Ground-space overlaps and the gap of a qutrit chain with a matrix-product ground state

On an infinite chain with the states |0⟩, |1⟩, |2⟩, Ω has amplitudes ⋯A(s₁)A(s₂)⋯, where
A(0) = [[1,2], [1,−2]]
A(1) = [[0,2], [2,3]]
A(2) = [[0,2], [0,−1]]
In H = Σhᵢ, each h projects 2 adjacent sites on the kernel of their density matrix in Ω. Bound the bulk gap Δ.

All bounds are rounded outwards (lower ones down, upper ones up). Percentages come from the printed bounds.

The entries of A(s₁)A(s₂) give the 2-site states that occur in Ω:
(1,1): 3|00⟩ + 4|01⟩ + 2|10⟩ + 4|11⟩ + 2|20⟩ + 4|21⟩
(1,2): −2|00⟩ + 8|01⟩ − 4|10⟩ + 6|11⟩ − 2|12⟩ − 4|20⟩ + 6|21⟩ − 2|22⟩
(2,1): −|00⟩ − 4|01⟩ + 5|10⟩ + 6|11⟩ − |20⟩ − 2|21⟩
(2,2): 6|00⟩ − 4|01⟩ + 4|02⟩ − 2|10⟩ + 13|11⟩ + |12⟩ + 2|20⟩ − 3|21⟩ + |22⟩
They span 4 of 9 dimensions. Products of length 2 span all 2×2 matrices and 3 sites have exactly 4 zero-energy states. So on any longer stretch those differ only by their end indices, and Ω is the infinite chain's only one.

Lower bounds. Let εₘ be the least nonzero level of m consecutive terms with open ends. Terms more than 1 apart commute, so their products are ≥ 0, and ‖h‖ ≤ 1. Squaring the block and adding its translates, as Knabe did, then gives Δ ≥ (mεₘ − 1)/(m − 1), which no length below makes positive. A semidefinite program also finds a γ for which H² − γH splits into positive m-term pieces and positive distant products, so Δ ≥ γ.
m | largest matrix | εₘ ≥ | unknowns in the program | γ | seconds
2 | 27 | 0.1359 | 15 | 0.0657 | 0.02
3 | 81 | 0.1200 | 276 | 0.08056 | 0.2
4 | 243 | 0.1090 | 3003 | 0.08136 | 10
5 | 729 | 0.1021 | – | not run | 0.5

The transfer map E(X) = ΣA(s)XA(s)ᵀ is [[1,2,2,12], [1,−2,6,0], [1,6,−2,0], [5,4,4,14]] on X₁₁,X₁₂,X₂₁,X₂₂. From (x + 8)(x − 18)(x² − x − 8) = 0 its top eigenvalue is λ = 18, with left eigenvector L = [[1,1], [1,3]] and right R = [[28,2], [2,39]]. The next in modulus is −8, so the correlation length is 1.23.

Inner products of n-site ground states are entries of Eⁿ:
E²: [[65,58,58,180], [5,42,−22,12], [5,−22,42,12], [83,82,82,256]]
E³: [[1081,1082,1082,3300], [85,−158,354,228], [85,354,−158,228], [1527,1518,1518,4580]]
E⁴: [[19745,19690,19690,59172], [1421,3522,−574,4212], [1421,−574,3522,4212], [27463,27446,27446,82444]]
They fix δ = ‖G_XY G_YZ − G_XYZ‖, where G projects on the zero-energy states of adjacent stretches X, Y, Z. Following Fannes, Nachtergaele and Werner, cover the chain by blocks XY of m terms, s = |X| = |Z| sites apart. Each is at least εₘ(1 − G), and those projectors add up to an operator with gap at least 1 − 2δ. Averaging over the s placements gives Δ ≥ (s/m)εₘ(1 − 2δ):
2+1+2 sites: δ ≤ 0.824, no bound
2+2+2 sites: δ ≤ 0.279, Δ ≥ (2/3)·0.1200·0.442 ≥ 0.0353
3+2+3 sites: δ ≤ 0.288, Δ ≥ (3/4)·0.1090·0.424 ≥ 0.0346
3+3+3 sites: δ ≤ 0.143, Δ ≥ (3/5)·0.1021·0.714 ≥ 0.0437
Nachtergaele's martingale method instead sorts an excitation by the leftmost site Z at which it leaves the ground space. If YZ has n sites and m terms, X is infinite and δ√n < 1, then Δ ≥ εₘ(1 − δ√n)²/m:
∞+2+1 sites: δ ≤ 0.256, δ√3 ≤ 0.444, Δ ≥ 0.1359·0.556²/2 ≥ 0.0210
∞+3+1 sites: δ ≤ 0.131, δ√4 ≤ 0.262, Δ ≥ 0.1200·0.738²/3 ≥ 0.0217
∞+4+1 sites: δ ≤ 0.0549, δ√5 ≤ 0.123, Δ ≥ 0.1090·0.877²/4 ≥ 0.0209
∞+5+1 sites: δ ≤ 0.025, δ√6 ≤ 0.062, Δ ≥ 0.1021·0.938²/5 ≥ 0.0179

One site has density matrix [[464,−228,156], [−228,2101,−43], [156,−43,117]]/2682. A single mode Σₓe^(ikx)(Oₓ − ⟨O⟩)Ω is orthogonal to Ω, so Δ is at most its energy f/S, where f and S are the Fourier sums over all x of ⟨O₀†HOₓ⟩ and of the connected Cₓ = ⟨O₀†Oₓ⟩. Cₓ and S come from unrounded values:
O | ⟨O⟩ | C₀, C₁, C₂ | f | k | S | Δ ≤
|0⟩⟨0| | 0.173 | 0.143, 0.0443, 0.00748 | 0.1094 + 0.01800 cos k | 0 | 0.2503 | 0.509
|0⟩⟨1| | −38/447 | 0.776, −0.0367, 0.0472 | 0.405 + 0.136 cos k | π | 1.02 | 0.264
|0⟩⟨2| | 26/447 | 0.0402, 0.00291, 0.000925 | 0.0343 + 0.00118 cos k | 0 | 0.0482 | 0.737
|1⟩⟨0| | −38/447 | 0.166, −0.0367, 0.0472 | 0.0725 + 0.0192 cos k | π | 0.411 | 0.130
|1⟩⟨1| | 0.783 | 0.170, 0.0794, 0.0112 | 0.0872 + 0.0645 cos k | 0 | 0.357 | 0.425
|1⟩⟨2| | −43/2682 | 0.0434, −0.00778, 0.00187 | 0.0197 + 0.000205 cos k | π | 0.0675 | 0.289
|2⟩⟨0| | 26/447 | 0.170, 0.00291, 0.000925 | 0.2664 + 0.0006582 cos k | 0 | 0.1776 | 1.51
|2⟩⟨1| | −43/2682 | 0.783, −0.00778, 0.00187 | 1.22 + 0.0599 cos k | π | 0.807 | 1.44
|2⟩⟨2| | 13/298 | 0.0417, 0.000520, 0.000520 | 0.0643 − 0.00173 cos k | 0 | 0.0439 | 1.43
Optimizing a plane wave of one tensor that replaces the A's on 1, 2, 3, 4, 5 sites (8, 24, 72, 216, 648 parameters, 3 s) gives Δ ≤ 0.08177, 0.08151, 0.08147, 0.08147, 0.08147 at k = π.

So 0.08136 ≤ Δ ≤ 0.08147, a width of 0.14% of the upper bound. Overlapping blocks reach 54% of the upper bound, and the martingale method 27%.